Raising a lower bound with cutting planes, one fixed square at a time: one N–Cl σ bond and two lone pairs of NCl at 3.85 Å

NCl, with its nuclei 3.85 Å apart along z. We keep 6 electrons in 4 localized RHF/cc-pVDZ orbitals, and freeze the other 18. Filled in the mean field: 1 = py(Cl), 2 = px(Cl), 3 = σ(N–Cl). Empty: 4 = σ*(N–Cl).

Let a_p and b_p remove an up and a down electron from orbital p, and E_pq = a_p†a_q + b_p†b_q. Then H = Σ h_pq E_pq + ½ Σ (pq|rs) (E_pq E_rs − δ_qr E_ps) is defined by these rounded integrals, with h_pq = h_qp and (pq|rs) = (qp|rs) = (rs|pq). Any others are set to zero. That can drop small repulsion integrals, apart from their mean field, which we add to h. With that and the rounding, this H is only a model of the active space. Energies are in millihartree.
h11 = −2529, h22 = −2529, h33 = −2050, h44 = −1665, h34 = 617
(11|11) = 526, (11|22) = 468, (11|33) = 346, (11|44) = 254, (22|22) = 526, (22|33) = 346, (22|44) = 254, (33|33) = 357, (33|44) = 352, (44|44) = 448
(12|12) = 29, (13|13) = 18, (14|14) = 10, (23|23) = 18, (24|24) = 10, (34|34) = 202
(11|34) = −154, (22|34) = −154, (33|34) = −28, (44|34) = 112
(13|14) = −14, (23|24) = −14

E₀ is the lowest energy of this finite-basis H for 6 electrons with total spin 0. ⟨H⟩ is linear in the moments γ_pq = ⟨E_pq⟩ and Γ(pq|rs) = ⟨E_pq E_rs⟩ − δ_qr γ_ps, the spin-free one- and two-electron reduced density matrices (RDMs). As H is real, we can take the state to be real, with γ_pq = γ_qp and Γ(pq|rs) = Γ(rs|pq) = Γ(qp|sr). Minimizing ⟨H⟩ over all values of the moments that meet a chosen set of necessary conditions is a semidefinite program, and gives a lower bound (the variational 2-RDM method, or bootstrap).

Our operators are the excitations E_pq, the triplet excitations M_pq = √6 b_p†a_q, the singlet pairs S_pq = b_q a_p + b_p a_q, the triplet pairs T_pq = √6 a_q a_p, the hole pairs S† and T†, and c_p = √2 a_p and c†. The square roots only clear fractions. Averaging a state over all directions of its spin leaves γ and Γ unchanged, so we always do so, for trial states too. Then γ and Γ determine the averages of our operators' products. Normal ordering gives
⟨E_pq†E_rs⟩ = δ_pr γ_qs + Γ(qp|rs)
⟨M_pq†M_rs⟩ = 3δ_pr γ_qs − Γ(qp|rs) − 2Γ(qs|rp)
⟨S_pq†S_rs⟩ = Γ(pr|qs) + Γ(ps|qr)
⟨T_pq†T_rs⟩ = Γ(pr|qs) − Γ(ps|qr)
For holes, add 2δ_pq w_rs + 2δ_rs w_pq − δ_ps w_rq − δ_rq w_ps to each Γ(pq|rs), where w = δ − γ.

The N-representability conditions that we impose are:
- Sum rules, two for the number of electrons and one for the total spin: R = Σ γ_pp − 6, R_pq = Σ_r Γ(pq|rr) − 5γ_pq and V_pq = Σ_r Γ(pr|rq) + γ_pq are zero.
- Box bounds: 0 ≤ γ_pp ≤ 2, 0 ≤ Γ(pp|qq) ≤ 4, and any other γ is within ±1 and Γ within ±2.
- ⟨A†A⟩ ≥ 0 for each single operator A above.
- The square O†O has ⟨O†O⟩ ≥ 0 for every real combination O of the operators in a chosen basis, so that their moment matrix ⟨A†B⟩ is positive semidefinite. It has a block for each type of operator, and the constant 1 counts as type E. Complete blocks give the P (S, T), Q (S†, T†) and G (E, M) conditions. With only two holes, Q alone would already be exact.

This H is small enough to diagonalize, so we do that first. To make a trial state, we take the main kets of the exact lowest state, and optimize and round their amplitudes. This trial state, which we don't normalize, gives an upper bound. In its kets, pq creates the singlet pair a_p†b_q† + a_q†b_p†, and pp creates a_p†b_p†.
ψ = 10|11 22 33⟩ − 9|11 22 44⟩ + 3|11 22 34⟩
Its energy is U ≈ −8470.925, and its correlation energy, counted from its first ket, is 174. The orbitals hold 2.00, 2.00, 1.10 and 0.90 electrons. By the gap we mean U minus the lower bound, and by a gain or loss a rise or fall of the lower bound. We also solve with complete blocks beforehand, and use that bound and E₀ to judge our progress and decide when to stop.

We start with the operators that come nearest to annihilating ψ, those whose ⟨A†A⟩ in ψ is under 0.3 times its average over all states with this number and spin:
Block E: E12, E13, E14, E21, E23, E24
Block M: M11, M12, M13, M14, M21, M22, M23, M24
Block S: S34
Block S†: all but S33†, S34† and S44†
Block T: T34
Block c†: c1†, c2†
The bound is then −9533.

Instead of enlarging the basis, we now add cutting planes: single conditions ⟨O†O⟩ ≥ 0, in which O has up to 4 terms with fixed coefficients. The most violated cut on a few operators is the lowest eigenvector of their moment matrix at the minimizer. We also try 1 − θ times that matrix plus θ times the trial state's, which favours an O that nearly annihilates ψ. The eigenvectors are scaled and rounded to integers.

If the square averages to −v at the minimizer and to s in ψ, then moving the minimizer a fraction v/(v + s) of the way to ψ satisfies the cut. So its gain has the ceiling gap × v/(v + s). At each step we search all the operators, in the basis or not, for small sets that give a violated cut, and shortlist up to ten by cheap estimates that use ψ. We make their cuts for θ = 0, 0.5, 0.8 and 0.95, and discard any that the minimizer satisfies. We try the rest by solving again, and keep the best. Those that we show or work through are picked afterwards: the winner, and a random sample that favours cuts from the same set. Choices are made before rounding, and ties or very near ties are broken arbitrarily. Gains, losses and computed bounds follow from the rounded gaps, so a very small gain or loss shows as zero. Moments, matrix entries, weights and other diagnostics are each rounded from unrounded values, so they can disagree in the last digits, or show as zero when small. Numbers are computed in floating point unless they are called proved. Proved bounds are rounded outwards, and the windows between them come from the printed numbers, as do percentages. By the minimizer we mean the optimal moments, taken near their analytic centre if they aren't unique.

The dual solution is a certificate: it writes ⟨H⟩ as the bound plus nonnegative terms, such as weighted squares. A term's slack is its value in ψ, so the slacks add up to the gap and show where the bound, or ψ, falls short. In a tight certificate, an operator's square can therefore have a large weight only if the operator nearly annihilates ψ. A certificate's split into squares isn't unique, so squares that we quote in different places can come from different splits.

Step 1. The gap is 1062. We try 14 cuts, and show 5.
Slack in each block or other part of the certificate, leaving out any that rounds to zero: box bounds 931, single operators 131.
Terms with most slack, taking at most one from each block: 280(2 + Γ(34|44)) has 484; 202(2 + Γ(34|34)) has 221.
The minimizer has Γ(34|44) = −2 (−0.27 in ψ; coefficient 224 in ⟨H⟩, counting every term with this moment) and Γ(34|34) = −2 (−0.90 in ψ; coefficient 202 in ⟨H⟩). For A = E34, B = E43 and C = E44,
⟨A†A⟩ = γ44 + Γ(34|43) = 0.19
⟨A†B⟩ = Γ(34|34) = −2, ⟨B†B⟩ = γ33 + Γ(34|43) = 0.81
⟨A†C⟩ = Γ(34|44) = −2, ⟨B†C⟩ = γ34 + Γ(34|44) = −3, ⟨C†C⟩ = γ44 + Γ(44|44) = 1.56
In ψ, these entries are 0.99; −0.90, 1.19; −0.27, −0.24, 1.72.
θ | O | ⟨O†O⟩ | in ψ | ceiling | gain
0 | A + B + C | −11 | 1.1 | 965 | 487
0.8 | 2A + 2B + C | −30 | 1.2 | 1021 | 612
0 | M34 − M43 | −9.0 | 0.03 | 1058 | 248
0.95 | 2 M44 − M34 | −14 | 0.3 | 1040 | 306
0.95 | 5 S34 + 2 S44 | −52 | 0.2 | 1058 | 357
We keep the square of 2 E34 + 2 E43 + E44. To see why E34 and E43 go together, note that E34|11 22 44⟩ = E43|11 22 33⟩. These kets have amplitudes −9 and 10 in ψ, so they cancel in E34 + 0.9 E43. Its square averages to 0.33 in ψ, against 1.0 for E34 alone.

Step 2. The gap is 450. We try 19 cuts, and show 6.
Terms with most slack: 78(2 − Γ(33|34)) has 132; 28(2 − Γ(13|14)) has 56; 28(2 − Γ(23|24)) has 56.
The minimizer has Γ(13|13) = −2 (0.00 in ψ; coefficient 18 in ⟨H⟩) and Γ(13|14) = 2 (0.00 in ψ; coefficient −28 in ⟨H⟩). For A = S11, B = S33 and C = S34,
⟨A†A⟩ = 2Γ(11|11) = 2
⟨A†B⟩ = 2Γ(13|13) = −4, ⟨B†B⟩ = 2Γ(33|33) = 2.77
⟨A†C⟩ = 2Γ(13|14) = 4, ⟨B†C⟩ = 2Γ(33|34) = 4, ⟨C†C⟩ = Γ(33|44) + Γ(34|43) = 1
In ψ, these entries are 4; 0, 2.01; 0, 0.603, 0.181.
θ | O | ⟨O†O⟩ | in ψ | ceiling | gain
0 | A + B − C | −18 | 5.0 | 352 | 76
0.5 | 2C − A − B | −31 | 4.3 | 395 | 105
0.8 | 3C − 2B − A | −66 | 6.4 | 410 | 148
0.95 | 10C − 4B − A | −286 | 6.0 | 441 | 138
0.8 | 3 S34 − 2 S33 − S11 − S22 | −104 | 10 | 411 | 237
0.95 | 3 S34† − 2 S11† − 2 S22† − S33† | −141 | 0 | 450 | 165
We keep the square of 3 S34 − 2 S33 − S11 − S22. Note that S34|11 22 34⟩ = S33|11 22 33⟩. These kets have amplitudes 3 and 10 in ψ, so they cancel in S34 − 0.3 S33. Its square averages to 0 in ψ, against 0.18 for S34 alone.

Step 3. The gap is 213.2. We try 19 cuts, and show 3.
The minimizer has Γ(33|34) = 2 (0.30 in ψ; coefficient −56 in ⟨H⟩) and Γ(34|44) = −1.55 (−0.27 in ψ; coefficient 224 in ⟨H⟩). For A = E34, B = E33 and C = E44,
⟨A†A⟩ = γ44 + Γ(34|43) = 0.27
⟨A†B⟩ = γ34 + Γ(33|34) = 2.89, ⟨B†B⟩ = γ33 + Γ(33|33) = 3.20
⟨A†C⟩ = Γ(34|44) = −1.55, ⟨B†C⟩ = Γ(33|44) = 2, ⟨C†C⟩ = γ44 + Γ(44|44) = 1.80
In ψ, these entries are 0.99; 0.33, 2.10; −0.27, 0.09, 1.72.
θ | O | ⟨O†O⟩ | in ψ | ceiling | gain
0 | 2A − B + C | −16 | 5.2 | 161 | 42.5
0.8 | 2 M33 + 2 M43 − 2 M44 + M34 | −122 | 8.7 | 199 | 31.8
0.8 | 2 S22† + S44† | −16 | 2.0 | 190 | 20.0
We keep the square of 2 E34 − E33 + E44.

Step 4. The gap is 170.7. We try 14 cuts, and show 4.
Terms with most slack: the square of S33† with weight 21 has 34; the square of E34 + E43 + 0.5 E44 with weight 100 has 29.
The minimizer has Γ(34|34) = −2 (−0.90 in ψ; coefficient 202 in ⟨H⟩) and γ33 = 1.43 (1.10 in ψ). For A = S33† and B = S44†,
⟨A†A⟩ = 4 − 4γ33 + 2Γ(33|33) = 0
⟨A†B⟩ = 2Γ(34|34) = −4, ⟨B†B⟩ = 4 − 4γ44 + 2Γ(44|44) = 0
In ψ, these entries are 1.63; −1.81, 2.01.
θ | O | ⟨O†O⟩ | in ψ | ceiling | gain
0 | A + B | −8.0 | 0.02 | 170 | 23.4
0.5 | 2 M14 − M41 | −21 | 3.3 | 148 | 17.7
0.95 | 8 M24 − M42 | −78 | 3.3 | 164 | 11.9
0 | M34 − M43 | −10 | <0.1 | 171 | 16.4
We keep the square of S33† + S44†. Note that S33†|11 22 44⟩ = S44†|11 22 33⟩. These kets have amplitudes −9 and 10 in ψ, so they cancel in S33† + 0.9 S44†. Its square averages to 0 in ψ, against 1.6 for S33† alone.

Step 5. The gap is 147.3. We try 17 cuts, and show 4.
The minimizer has Γ(14|14) = −2 (0.00 in ψ; coefficient 10 in ⟨H⟩) and Γ(24|24) = −2 (0.00 in ψ; coefficient 10 in ⟨H⟩). For A = S11†, B = S22† and C = S44†,
⟨A†A⟩ = 4 − 4γ11 + 2Γ(11|11) = 0
⟨A†B⟩ = 2Γ(12|12) = 0, ⟨B†B⟩ = 4 − 4γ22 + 2Γ(22|22) = 0
⟨A†C⟩ = 2Γ(14|14) = −4, ⟨B†C⟩ = 2Γ(24|24) = −4, ⟨C†C⟩ = 4 − 4γ44 + 2Γ(44|44) = 0
In ψ, these entries are 0; 0, 0; 0, 0, 2.01.
θ | O | ⟨O†O⟩ | in ψ | ceiling | gain
0 | A + B + C | −16 | 2.0 | 131 | 32.6
0.95 | 4A + 4B + C | −64 | 2.0 | 143 | 39.8
0 | M14 + M31 | −11 | 2.7 | 118 | 1.8
0.5 | M24 − M42 | −11 | 3.3 | 113 | 12.6
We keep the square of 4 S11† + 4 S22† + S44†. Since S22† puts an electron into the nearly full px(Cl), it nearly annihilates ψ, and its square averages to about 0 there.

Step 6. The gap is 107.5. We try 14 cuts, and show 4.
Terms with most slack: the square of E34 + E43 + 0.5 E44 with weight 94 has 27; the square of S33† with weight 16 has 26.
The minimizer has Γ(13|13) = 2 (0.00 in ψ; coefficient 18 in ⟨H⟩) and Γ(13|14) = 2 (0.00 in ψ; coefficient −28 in ⟨H⟩). For A = M13, B = M14 and C = M31,
⟨A†A⟩ = 3γ33 − 2Γ(11|33) − Γ(13|31) = 0.37
⟨A†B⟩ = 3γ34 − 2Γ(11|34) − Γ(13|41) = −0.23, ⟨B†B⟩ = 3γ44 − 2Γ(11|44) − Γ(14|41) = 0.15
⟨A†C⟩ = −3Γ(13|13) = −6, ⟨B†C⟩ = −3Γ(13|14) = −6, ⟨C†C⟩ = 3γ11 − 2Γ(11|33) − Γ(13|31) = 0.15
In ψ, these entries are 0; 0, 0; 0, 0, 2.71.
θ | O | ⟨O†O⟩ | in ψ | ceiling | gain
0 | A + B + C | −24 | 2.7 | 97 | 1.3
0.95 | 4A + 4B + C | −95 | 2.7 | 105 | 1.3
0.95 | S11† + S22† − S34† | −16 | 0.2 | 106 | 3.9
0 | S33† − S34† | −0.71 | 0.72 | 53 | 18.9
We keep the square of S33† − S34†.

Step 7. The gap is 88.6. We try 16 cuts, and show 6.
The minimizer has γ33 = 2 (1.10 in ψ). For A = S33† and B = S44†,
⟨A†A⟩ = 4 − 4γ33 + 2Γ(33|33) = 0
⟨A†B⟩ = 2Γ(34|34) = −2, ⟨B†B⟩ = 4 − 4γ44 + 2Γ(44|44) = 4
In ψ, these entries are 1.63; −1.81, 2.01.
θ | O | ⟨O†O⟩ | in ψ | ceiling | gain
0 | 2A + B | −4.0 | 1.3 | 67 | 4.2
0.8 | 4A + 3B | −12 | 0.7 | 84 | 4.2
0.95 | 6A + 5B | −20 | 0.3 | 87 | 4.2
0.5 | 2 E34 + E43 | −2.0 | 1.5 | 51 | 2.2
0.95 | 6 M34 − 5 M43 | −30 | 0.5 | 87 | 1.1
0.95 | S11† + S22† − S34† | −16 | 0.2 | 88 | 4.0
We keep the square of 2 S33† + S44†.

Step 8. The gap is 84.4. We try 14 cuts, and show 4.
The minimizer has Γ(13|14) = 2 (0.00 in ψ; coefficient −28 in ⟨H⟩) and Γ(23|24) = 2 (0.00 in ψ; coefficient −28 in ⟨H⟩). For A = S11†, B = S22† and C = S34†,
⟨A†A⟩ = 4 − 4γ11 + 2Γ(11|11) = 0
⟨A†B⟩ = 2Γ(12|12) = 0, ⟨B†B⟩ = 4 − 4γ22 + 2Γ(22|22) = 0
⟨A†C⟩ = 2Γ(13|14) = 4, ⟨B†C⟩ = 2Γ(23|24) = 4, ⟨C†C⟩ = 2 − γ33 − γ44 + Γ(33|44) + Γ(34|43) = 0
In ψ, these entries are 0; 0, 0; 0, 0, 0.18.
θ | O | ⟨O†O⟩ | in ψ | ceiling | gain
0 | A + B − C | −16 | 0.2 | 83 | 4.7
0.95 | 7 M24 + M32 | −63 | 2.7 | 81 | 1.0
0.5 | 2 S34 − S11 − S22 | −24 | 8.7 | 62 | 3.0
0 | S11† − S34† | −8.0 | 0.18 | 83 | 2.0
We keep the square of S11† + S22† − S34†. Since S11† puts an electron into the nearly full py(Cl), it nearly annihilates ψ, and its square averages to about 0 there.

Step 9. The gap is 79.7. We try 14 cuts, and show 5.
Slack by part: box bounds 4, single operators 12, cuts 64.
Terms with most slack: the square of S33† − S34† with weight 31 has 22; the square of S34 − 0.67 S33 − 0.33 S11 − 0.33 S22 with weight 19 has 22; the square of E34 + E43 + 0.5 E44 with weight 53 has 15.
The minimizer has Γ(13|13) = −2 (0.00 in ψ; coefficient 18 in ⟨H⟩) and Γ(23|23) = −2 (0.00 in ψ; coefficient 18 in ⟨H⟩). For A = S11†, B = S22† and C = S33†,
⟨A†A⟩ = 4 − 4γ11 + 2Γ(11|11) = 0
⟨A†B⟩ = 2Γ(12|12) = 0, ⟨B†B⟩ = 4 − 4γ22 + 2Γ(22|22) = 0
⟨A†C⟩ = 2Γ(13|13) = −4, ⟨B†C⟩ = 2Γ(23|23) = −4, ⟨C†C⟩ = 4 − 4γ33 + 2Γ(33|33) = 0.22
In ψ, these entries are 0; 0, 0; 0, 0, 1.63.
θ | O | ⟨O†O⟩ | in ψ | ceiling | gain
0 | A + B + C | −16 | 1.6 | 72 | 3.6
0.95 | 3A + 3B + C | −48 | 1.6 | 77 | 4.3
0.5 | M13 − M31 | −10 | 2.7 | 63 | 1.6
0.8 | 2 M23 − M32 | −20 | 2.7 | 70 | 1.6
0.8 | 2 S11† + S33† | −16 | 1.6 | 72 | 1.9
We keep the square of 3 S11† + 3 S22† + S33†.

Step 10. The gap is 75.4. We try 10 cuts, and show 6.
The minimizer has Γ(33|34) = 0.72 (0.30 in ψ; coefficient −56 in ⟨H⟩) and γ33 = 1.28 (1.10 in ψ). For A = S34† and B = S33†,
⟨A†A⟩ = 2 − γ33 − γ44 + Γ(33|44) + Γ(34|43) = 0
⟨A†B⟩ = −2γ34 + 2Γ(33|34) = 0.72, ⟨B†B⟩ = 4 − 4γ33 + 2Γ(33|33) = 1.44
In ψ, these entries are 0.1809; 0.5427, 1.628.
θ | O | ⟨O†O⟩ | in ψ | ceiling | gain
0 | 2A − B | −1.4 | 0.18 | 67 | 49.3
0.5 | 3A − B | −2.9 | 0 | 75 | 60.7
0 | 2 M33 + M43 | −4.8 | 0.48 | 69 | 21.6
0.95 | 3 M33 − 3 M44 + 2 M43 | −36 | 0.1 | 75 | 30.2
0.95 | 3 M44 − M43 | −9.1 | 0.03 | 75 | 16.0
0.8 | 3 S34 + S44 | −2.9 | 0 | 75 | 20.8
We keep the square of 3 S34† − S33†. Note that S34†|11 22 34⟩ = −S33†|11 22 44⟩. These kets have amplitudes 3 and −9 in ψ, so they cancel in S34† − 0.33 S33†. Its square averages to less than 0.0001 in ψ, against 0.18 for S34† alone.

Step 11. The gap is 14.71. We try 21 cuts, and show 8.
The minimizer has γ33 = 1.27 (1.10 in ψ) and Γ(44|44) = 0.55 (0.81 in ψ). For A = S33† and B = S44†,
⟨A†A⟩ = 4 − 4γ33 + 2Γ(33|33) = 1.09
⟨A†B⟩ = 2Γ(34|34) = −1.636, ⟨B†B⟩ = 4 − 4γ44 + 2Γ(44|44) = 2.182
In ψ, these entries are 1.6281; −1.809, 2.01.
θ | O | ⟨O†O⟩ | in ψ | ceiling | gain
0 | 3A + 2B | −1.1 | 1.0 | 7.7 | 2.50
0.5 | 5A + 4B | −3.3 | 0.50 | 12.8 | 4.08
0.8 | 7A + 6B | −5.5 | 0.18 | 14.2 | 4.66
0.95 | 9A + 8B | −7.6 | 0.02 | 14.7 | 4.97
0.95 | 6 M34 − 5 M44 − 4 M43 | −53 | <0.1 | 14.7 | 0.88
0.5 | 2 S34 + 2 S44 + S33 | −4.0 | 0.08 | 14.4 | 1.00
0.95 | 23 S34† − 8 S33† | −5.5 | 0.18 | 14.2 | 2.02
0.95 | 6 S33† − 5 S34† + 4 S44† | −35 | <0.1 | 14.7 | 0.88
We keep the square of 9 S33† + 8 S44†.

Steps 12 to 16, showing only what we keep:
step | gap | θ | O | ⟨O†O⟩ | in ψ | ceiling | gain
12 | 9.74 | 0.8 | 5 S34† − 2 S33† | −1.4 | 0.18 | 8.6 | 2.97
13 | 6.77 | 0.95 | 5 M33 + 5 M34 − 3 M43 | −33 | 0 | 6.8 | 0.73
14 | 6.04 | 0.5 | 4 S33† + 3 S11† + 3 S22† + 3 S44† | −12 | 0.7 | 5.7 | 3.26
15 | 2.777 | 0.95 | 7 S34† − 5 S11† − 5 S22† + 2 S44† | −12 | <0.1 | 2.78 | 1.044
16 | 1.733 | 0.8 | 6 S33† + 5 S44† | −1.7 | 0.32 | 1.46 | 0.489

With 16 cuts, the bound is −8472.169 and the gap is 1.244. We stop here to keep the program small. These are the cuts' weights in the final certificate, and what each is now worth:
step | gain when added | weight now | loss if removed now
1 | 612 | 0 | 0.000
2 | 237 | 0 | 0.000
3 | 42.5 | 0 | 0.000
4 | 23.4 | 0 | 0.000
5 | 39.8 | 0.28 | 0.213
6 | 18.9 | 0 | 0.000
7 | 4.2 | 0 | 0.000
8 | 4.7 | 0 | 0.000
9 | 4.3 | 0 | 0.000
10 | 60.7 | 17 | 5.76
11 | 4.97 | 0.44 | 0.432
12 | 2.97 | 1.5 | 2.05
13 | 0.73 | 0.15 | 2.03
14 | 3.26 | 0.37 | 3.90
15 | 1.044 | 0.20 | 1.387
16 | 0.489 | 0.36 | 0.489
Putting the cuts' terms into the basis instead (13 more operators), so that the solver can choose the coefficients, leaves a gap of 0.210.

For comparison, we can always take the most violated cut that we find, with θ = 0. To offset the factors √6, we divide the violations in blocks M, T and T† by 3 before comparing them. That gives these cuts and gaps: S11† + S22† + S33† + S44† → 946; S11† + S22† − S34† − S44† → 834; S11† + S22† − S33† → 754; E34 + E43 + E44 → 277.1; E33 − E34 − E43 → 162.1; S33† + S44† → 104.1; 3 E34 − E33 + E43 → 100.4; S11† + S22† − S34† → 96.4; 2 S34† + S44† → 72.9; S11† + S22† + S33† − S34† → 69.7. After as many cuts, the search above had 14.71.

Completing every block, which gives all of P, Q and G, would leave a gap of 0.210. Adding the T1 and T2 conditions as well, ⟨O†O + OO†⟩ ≥ 0 for every cubic O, would leave 0.210.

For a proof in whole numbers, we take the conditions that we chose, and leave out operators or split blocks wherever that loses little. We then search for whole numbers near their sum-of-squares certificate for 400⟨H⟩, by lattice reduction and simulated annealing, having found nothing good enough for 4⟨H⟩, 10⟨H⟩, 20⟨H⟩, 40⟨H⟩ or 100⟨H⟩. Each Gram matrix Z below is given by its lower triangle. It is positive semidefinite, since in Gaussian elimination every pivot is positive, and so Σ Z_AB ⟨A†B⟩ ≥ 0.

S11†: 60889
S22†: −2242 60876
Pivots: 60889, 60793

S13†: 79325
S14†: −54879 38155
Pivots: 79325, 188

S23†: 79312
S24†: −54879 38142
Pivots: 79312, 169

Single squares, with |O|² = O†O: 59|5 M33 + 5 M34 − 3 M43|² + 126317|S12†|² + 112|4 S11† + 4 S22† + S44†|² + 6605|3 S34† − S33†|² + 142|6 S33† + 5 S44†|² + 178|9 S33† + 8 S44†|² + 618|5 S34† − 2 S33†|² + 150|4 S33† + 3 S11† + 3 S22† + 3 S44†|² + 80|7 S34† − 5 S11† − 5 S22† + 2 S44†|² + 4458|T12†|²
Sum rules: −293543 R + 28274 R11 + 28287 R22 + 30801 R33 − 13438 R34 + 35171 R44 − 55136 V11 − 55123 V22 − 16990 V33 + 98558 V34 + 20981 V44
Subtract the averages of all these from 400⟨H⟩. For example, these coefficients of 400⟨H⟩ split as follows:
γ34: 493600 = 108350 (single squares) + 219516 (S†) + 165748 (sum rules) − 14 (remainder)
Γ(12|21): 11600 = 121859 (single squares) − 110259 (sum rules)
Γ(13|31): 7200 = 79325 (S†) − 72126 (sum rules) + 1 (remainder)
Γ(34|34): 80800 = 80814 (single squares) − 14 (remainder)
Γ(34|44): 89600 = 4480 (single squares) + 85120 (sum rules)
The remainder is −3387258 − 256γ11 − 282γ22 − 14γ34 − 136Γ(11|22) − 4Γ(11|34) + Γ(13|31) + 8Γ(14|14) − 4Γ(22|34) + Γ(23|32) + 8Γ(24|24) + 25Γ(33|44) − 14Γ(34|34), which by the box bounds is at least −3388972.
So E₀ ≥ −3388972/400. The computed bound was −8472.169, so this shorter proof gives up 0.261.

With the trial state, we have proved −8472.430 ≤ E₀ ≤ −8470.924, a window of 1.506, or 0.87% of ψ's correlation energy. Our earlier diagonalization gave E₀ ≈ −8471.134, so the lower bound is off by 1.296 and the upper by 0.210.